Lower bounds from smaller clusters, for p p π⁻ π⁻

Four point charges move in continuous three-dimensional space, with H = Σ pᵢ²/2mᵢ + Σᵢ<ⱼ qᵢqⱼ/rᵢⱼ and ħ = 1. Particles 1 to 4 are p, p, π⁻, π⁻, with charges +1, +1, −1, −1 and masses 8.88, 8.88, 1.321, 1.321 in muon masses, so that energies are in muonic hartree. Only Coulomb forces act, and nothing decays. E is the bottom of the spectrum, at zero total momentum, with identical particles symmetric in space. Labels such as 13 name groups of particles. Bound E by splitting H.

Bounds are rounded outwards (lower ones down, upper ones up). Gaps, and percentages of them, come from the printed numbers.

If H is split into pieces, E is at least the sum of their ground energies. An attraction −g/r with kinetic energy νk²/2, where the momentum k is conjugate to the separation, has the ground energy −g²/(2ν). An isolated pair has ν = 1/mᵢ + 1/mⱼ:
attracting pairs | g | ν | energy alone
13, 14, 23, 24 | 1 | 1/8.88 + 1/1.321 | −0.5750

Drop the repulsions (12, 34) and divide each particle's kinetic energy equally among its attractions. Rounded down, the pairs get ν₁₃ = ν₁₄ = ν₂₃ = ν₂₄ = 0.4348, so E ≥ −½[4 × 1/0.4348] ≥ −4.5999. Tuning the shares was found to gain under 1%.

At zero total momentum p₁ can be eliminated, and any combination Σcₙpₙ with cⱼ − cᵢ = 1 (and c₁ = 0) is conjugate to the separation of i and j. A semidefinite program picks
k₁₃ = 0.314p₂ + p₃ + 0.186p₄, ν₁₃ = 0.571
k₁₄ = 0.314p₂ + 0.186p₃ + p₄, ν₁₄ = 0.571
k₂₃ = −0.314p₂ + 0.686p₃ − 0.128p₄, ν₂₃ = 0.571
k₂₄ = −0.314p₂ − 0.128p₃ + 0.686p₄, ν₂₄ = 0.571
To three decimals, Σνk² is 0.225p₂² + 0.869p₃² + 0.869p₄² + 0.225p₂·p₃ + 0.225p₂·p₄ + 0.224p₃·p₄, and twice the kinetic energy is 0.225p₂² + 0.87p₃² + 0.87p₄² + 0.225p₂·p₃ + 0.225p₂·p₄ + 0.225p₃·p₄. Unrounded, the latter minus the former is positive semidefinite. So E ≥ −½[4 × 1/0.571] ≥ −3.5027.

A triple can also keep part of a repulsion. Each takes a positive part of the kinetic form, which fixes its three ν (rounded here, with their shares of the isolated values; the rest of each is spent in triples that lack that pair). Its energy is at least inf (hφ)/φ for its Hamiltonian h and any φ > 0 (Barta). Here log φ is a polynomial of 255 terms in compactified distances, and Bernstein expansions verify the infimum. With optimized shares:
134 (and likewise 234): potential −0.45/r₁₃ − 0.45/r₁₄ + 0.5/r₃₄, with ν₁₃ = 0.2925 (34%), ν₁₄ = 0.2925 (34%), ν₃₄ = 0.1268 (8.4%). Its pair 13 alone would have −0.3462, and the triple is above −0.35044.
123 (and likewise 124): potential −0.55/r₁₃ − 0.55/r₂₃ + 0.5/r₁₂, with ν₁₃ = 0.5005 (58%), ν₂₃ = 0.5005 (58%), ν₁₂ = 0.0081 (3.6%). Its pair 13 alone would have −0.3022, and the triple is above −0.38190.
So E ≥ −2 × 0.35044 − 2 × 0.38190 ≥ −1.4647.

Alternatively, keep all six forces. At each distance R of its nuclei, a hydrogen molecule's electrons lie above the clamped curve W(R), which includes 1/R and is bounded below separately. Let −ε(s) be the resulting lower bound on the nuclear motion sk²/2 + W, so that ε(0) = 1.1746. Let 3 and 4 play the molecule's electrons, with an inverse mass of at least a = 0.757, and keep only the relative motion of 1 and 2, whose inverse masses, rounded down, add up to ν = 0.2252. Scaling gives s = ν/a ≥ 0.29, and E ≥ −ε/a = −1.0440/0.757 ≥ −1.3792. Better, give a share θ of the whole potential to this molecule, with a = 0.7547, and the rest to a second, of opposite charges, in which 1 and 2 play the electrons, with inverse mass b = 0.08989. What is left lets the nuclei vibrate with s = (0.2252 − 2b)/a ≥ 0.06 and (1.514 − 2a)/b ≥ 0.051. So E ≥ −1.1066θ²/a − 1.1114(1 − θ)²/b, whose maximum, near θ = 0.894, is at least −1.3109.

From above, 200 correlated Gaussians give E ≤ −1.2256, in ball arithmetic. Relative to that energy:
pieces | E ≥ | gap | seconds
pairs, equal shares | −4.5999 | 275% | –
pairs, mixed momenta | −3.5027 | 186% | 0.01
triples | −1.4647 | 20% | 44
one hydrogen molecule | −1.3792 | 13% | –
two hydrogen molecules | −1.3109 | 7.0% | –
Thus −1.3109 ≤ E ≤ −1.2256, from the row for two hydrogen molecules. Triples close 89% of the gap that pairs leave.

The rest is uncertified. The triples' own trial energies add up to −1.4517, so up to about 5.4% of their gap comes from bounding them, and the rest from the splitting. With the repulsions dropped, the best triples would give about −3.35. In the Gaussian state the repulsion is 0.621 (12) and 0.562 (34), or 52% of the pairs' gap of 2.2771. Each triple's mean in that state exceeds its bound. The last column is the loss, relative to |E|, of the best splitting without that triple and its copies.
triple | mean | excess, over all copies | loss without it
134 (×2) | −0.26750 | 0.16588 | 45%
123 (×2) | −0.34531 | 0.07318 | 82%

The relaxations' optimal ⟨1/r⟩, beside the Gaussian state's:
pairs | coupling | pairs' optimum | triples' optimum | Gaussians
12 | +1 | dropped | 0.57 | 0.621
13, 14, 23, 24 | −1 | 1.75 | 0.95 | 0.908
34 | +1 | dropped | 0.33 | 0.562